Casimir bounds for spins 3/2 and 2 on a triangulated polyhedron with 10 vertices

Sites 1, 3, 5, 8 have spin s = 3/2; sites 2, 4, 6, 7, 9, 10 have spin s = 2. H = Σ J Sᵢ·Sⱼ over 24 bonds:
J = 3 on 4–6, 4–9, 6–10, 9–10
J = 2 on 1–6, 2–4, 2–10, 3–9, 4–5, 6–7, 7–9, 8–10
J = 1 on 1–2, 1–4, 1–10, 2–3, 3–4, 3–10, 5–6, 5–7, 5–9, 6–8, 7–8, 8–9
Bound E₀, the lowest of its 4,000,000 energies, by splitting H into solvable pieces.

Bounds, including those in the coupled state's steps, are rounded outwards (lower ones down, upper ones up). Gaps, the slack and its shares come from the printed numbers.

If H is a sum of pieces, E₀ is at least the sum of their lowest eigenvalues. S(A) sums the spins on the sites A, so S(A)² = Σ s(s+1) + 2Σ Sᵢ·Sⱼ. Two such spins of sizes a and b, coupled to c (written a ⊗ b → c), have S(A)·S(B) = [c(c+1) − a(a+1) − b(b+1)]/2. Images are under the 8 symmetries generated by (4 10)(5 8), (1 3)(6 9) and (1 5)(2 7)(3 8)(4 6)(9 10).

Minimizing each bond, E₀ ≥ −12×(3/2)×(2 + 1) − 4×2×(3/2)×(2 + 1) − 4×2×2×(2 + 1) − 4×3×2×(2 + 1) = −210. That would need S₄·S(1,2,3,5,6,9) = −3×4.5 − 3×6 = −31.5, below its minimum −23.

A star is a site with some of its neighbours. A linear program shares the couplings among stars:
  0.75 S₄·S(1,2,5,6,9) ≥ −0.75×2×(9 + 1) = −15 [8 images]
  0.5 S₂·S(1,3,4,10) ≥ −0.5×2×(7 + 1) = −8; likewise S₇·S(5,6,8,9)
  0.25 S₁·S(2,4,6) ≥ −0.25×(3/2)×(6 + 1) = −2.625 [8 images]
Pairs in several pieces get their full J: 0.5 + 2×0.25 = 1 on 1–2; 0.75 + 0.25 = 1 on 1–4; 2×0.75 + 2×0.25 = 2 on 1–6; 2×0.75 + 0.5 = 2 on 2–4; 4×0.75 = 3 on 4–6 (and pairs equivalent by symmetry). So E₀ ≥ −8×15 − 2×8 − 8×2.625 = −157. No weights do better: ⟨Sᵢ·Sⱼ⟩ = −4 on 1–2, 2–3, 2–4, 2–10, 5–7, 6–7, 7–8, 7–9; −3 on 1–4, 1–10, 3–4, 3–10, 5–6, 5–9, 6–8, 8–9; −3.5 on 1–6, 3–9, 4–5, 8–10; −4.75 on 4–6, 4–9, 6–10, 9–10 obeys all such inequalities at this energy. But it makes S(1,4,6)² = 15.75 + 2×(−3 − 3.5 − 4.75) = −6.75, below its minimum 0.75.

Adding triangles:
  S₄·S(2,5,6,9) ≥ −2×(15/2 + 1) = −17; likewise S₆·S(1,4,7,10), S₉·S(3,4,7,10) and S₁₀·S(2,6,8,9)
  0.25 S(1,2,4)² ≥ 0.25×(1/2)×(3/2) = 0.1875 [8 images]
  0.25 S(1,4,6)² ≥ 0.25×(1/2)×(3/2) = 0.1875 [8 images]
Pairs in several pieces get their full J: 2×0.5 = 1 on 1–2, 1–4; 1 + 2×0.5 = 2 on 1–6, 2–4; 2×1 + 2×0.5 = 3 on 4–6 (and pairs equivalent by symmetry). Subtract the squares' s(s+1) terms, 8×6 + 4×3.75 = 63. So E₀ ≥ −4×17 + 8×0.1875 + 8×0.1875 − 63 = −128. Bicliques such as S(4,10)·S(1,2,3,6,9) gain nothing.

S(A)², S(B)² and S(A)·S(B) commute, so mixed pieces are solvable too, bonded or not:
  (9/20) S₄·S(1,2,5,6,9) + (13/200) S(1,2,5,6,9)² is least at 2 ⊗ 6 → 4: (9/20)×(−14) + (13/200)×42 = −357/100 [8 images]
  −(13/100) S(1,4)·S(7,8,10) + (1/25) S(1,4)² + (3/50) S(7,8,10)² is least at 7/2 ⊗ 7/2 → 7: −(13/100)×(49/4) + (1/25)×(63/4) + (3/50)×(63/4) = −7/400 [8 images]
  (1/2) S₂·S(1,3,4,10) + (7/100) S(1,3,4,10)² is least at 2 ⊗ 7 → 5: (1/2)×(−16) + (7/100)×56 = −102/25 [2 images]
  (3/5) S₄·S(2,5,6,9) + (3/40) S(2,5,6,9)² is least at 2 ⊗ 15/2 → 11/2: (3/5)×(−17) + (3/40)×(255/4) = −867/160 [4 images]
  −(3/20) S₂·S(5,6,9) + (1/40) S(5,6,9)² is least at 2 ⊗ 11/2 → 15/2: −(3/20)×11 + (1/40)×(143/4) = −121/160 [4 images]
  −(7/50) S₁·S₃ ≥ −(7/50)×(3/2)×(3/2) = −63/200; likewise S₅·S₈
  −(1/2) S₂·S₆ ≥ −(1/2)×2×2 = −2; likewise S₂·S₉, S₄·S₇ and S₇·S₁₀
  −(27/50) S₄·S₁₀ ≥ −(27/50)×2×2 = −54/25; likewise S₆·S₉
Pairs in several pieces get their full J: 1/2 + 2×13/100 + 2×3/25 = 1 on 1–2; 7/50 − 7/50 = 0 on 1–3; 9/20 + 3/20 + 7/50 + 2×13/100 + 2/25 + 1/20 − 13/100 = 1 on 1–4; 2×13/100 − 2×13/100 = 0 on 1–5, 1–9; 3/5 + 2×9/20 + 2×13/100 + 2×3/25 = 2 on 1–6; 3/20 + 2×13/100 − 2×13/100 − 3/20 = 0 on 1–7; 3/5 + 1/2 + 2×9/20 = 2 on 2–4; 2×3/20 + 4×13/100 + 2×3/25 − 2×13/100 − 2×3/20 − 1/2 = 0 on 2–6; 2×3/5 + 4×9/20 = 3 on 4–6; 2×3/20 + 7/50 + 4×13/100 + 2×1/20 − 4×13/100 − 27/50 = 0 on 4–10 (and pairs equivalent by symmetry). Subtract the squares' s(s+1) terms, (211/50)×6 + (63/25)×(15/4) = 3477/100. So E₀ ≥ −8×357/100 − 8×7/400 − 2×102/25 − 4×867/160 − 4×121/160 − 2×63/200 − 4×2 − 2×54/25 − 3477/100 = −2732/25.

Any state's mean energy bounds E₀ from above. A collinear state with 2, 5, 6, 8, 9 down frustrates 1–4, 1–10, 3–4, 3–10, 5–6, 5–9, 6–8, 8–9 and gives −4×12 − 4×8 − 4×6 − 4×3 + 8×3 = −92. In a coupled state Sᵢ acts as gᵢS(A) (projection theorem), with g = 1 at first. Joining A to B adds the energy K times the product S(A)·S(B), where K = Σ J gᵢgⱼ over the bonds between them:
  Align S(2,5,6) to 11/2: g = 3/11 for s = 3/2 and 4/11 for s = 2, inner bonds 1×3 = 3.
  Align S(3,7,10) to 11/2: g = 3/11 for s = 3/2 and 4/11 for s = 2, inner bonds 1×3 = 3.
  S₁ with S(2,5,6), 3/2 ⊗ 11/2 → 4: product (20 − 3.75 − 35.75)/2 = −9.75, K = 1×(4/11) + 2×(4/11) = 12/11, energy −117/11; g scales by (3.75 − 9.75)/20 = −3/10 and 13/10.
  S(3,7,10) with S₈, 11/2 ⊗ 3/2 → 4: product (20 − 35.75 − 3.75)/2 = −9.75, K = 1×(4/11) + 2×(4/11) = 12/11, energy −117/11; g scales by (35.75 − 9.75)/20 = 13/10 and −3/10.
  S(1,2,5,6) with S₉, 4 ⊗ 2 → 6: product (42 − 20 − 6)/2 = 8, K = 1×(39/110) = 39/110, energy 156/55; g scales by (20 + 8)/42 = 2/3 and 1/3.
  S(3,7,8,10) with S₄, 4 ⊗ 2 → 6: product (42 − 20 − 6)/2 = 8, K = 1×(39/110) = 39/110, energy 156/55; g scales by (20 + 8)/42 = 2/3 and 1/3.
  S(1,2,5,6,9) with S(3,4,7,8,10), 6 ⊗ 6 → 0: product (0 − 42 − 42)/2 = −42, K > 2.28382, energy < −95.920.
So E₀ ≤ 2×3 − 2×117/11 + 2×156/55 − 95.920 = −105.52, with S = 0.

method | certified E₀ | relative gap to −107.05
24 bonds | ≥ −210.00 | 96.2%
+ 294 stars | ≥ −157.00 | 47%
+ 16 triangles | ≥ −128.00 | 20%
+ 73 bicliques | ≥ −128.00 | 20%
34 pieces as above | ≥ −109.28 | 2.1%
best mixed pieces found (0.5 s) | ≥ −109.01 | 1.8%
SDP, ⟨O†O⟩ ≥ 0 for O linear in the spins (12 moments, <0.1 s) | ≥ −138.98 | 30%
SDP, O quadratic (197 moments, 0.2 s) | ≥ −107.19 | 0.13%
collinear | ≤ −92.00 | 14%
coupled | ≤ −105.52 | 1.4%
matrix-product state (80 multiplets kept, S = 0, 1 s) | ≤ −107.05 | 0

Uncertified ⟨Sᵢ·Sⱼ⟩, averaged over images, in the matrix-product state (coupled state in brackets): −3.46 (−3.34) on 1–2, 2.90 (2.82) on 1–4, −3.46 (−3.43) on 1–6, −4.37 (−4.29) on 2–4, −4.48 (−4.42) on 4–6. The last split's slack, −107.05 + 109.28 = 2.23, divides among its pieces by how far their means in that state (from unrounded correlations) exceed their minima:
piece | mean | minimum | share with images
−0.13 S(1,4)·S(7,8,10) + 0.04 S(1,4)² + 0.06 S(7,8,10)² | 0.121 | −0.0175 | 50%
0.45 S₄·S(1,2,5,6,9) + 0.065 S(1,2,5,6,9)² | −3.526 | −3.57 | 16%
−0.5 S₂·S₆ | −1.948 | −2 | 9%
−0.54 S₄·S₁₀ | −2.075 | −2.16 | 8%
0.5 S₂·S(1,3,4,10) + 0.07 S(1,3,4,10)² | −4.006 | −4.08 | 7%
0.6 S₄·S(2,5,6,9) + 0.075 S(2,5,6,9)² | −5.392 | −867/160 | 5%
−0.15 S₂·S(5,6,9) + 0.025 S(5,6,9)² | −0.730 | −121/160 | 5%
−0.14 S₁·S₃ | −0.298 | −0.315 | 2%
Rounding makes the shares total 102%.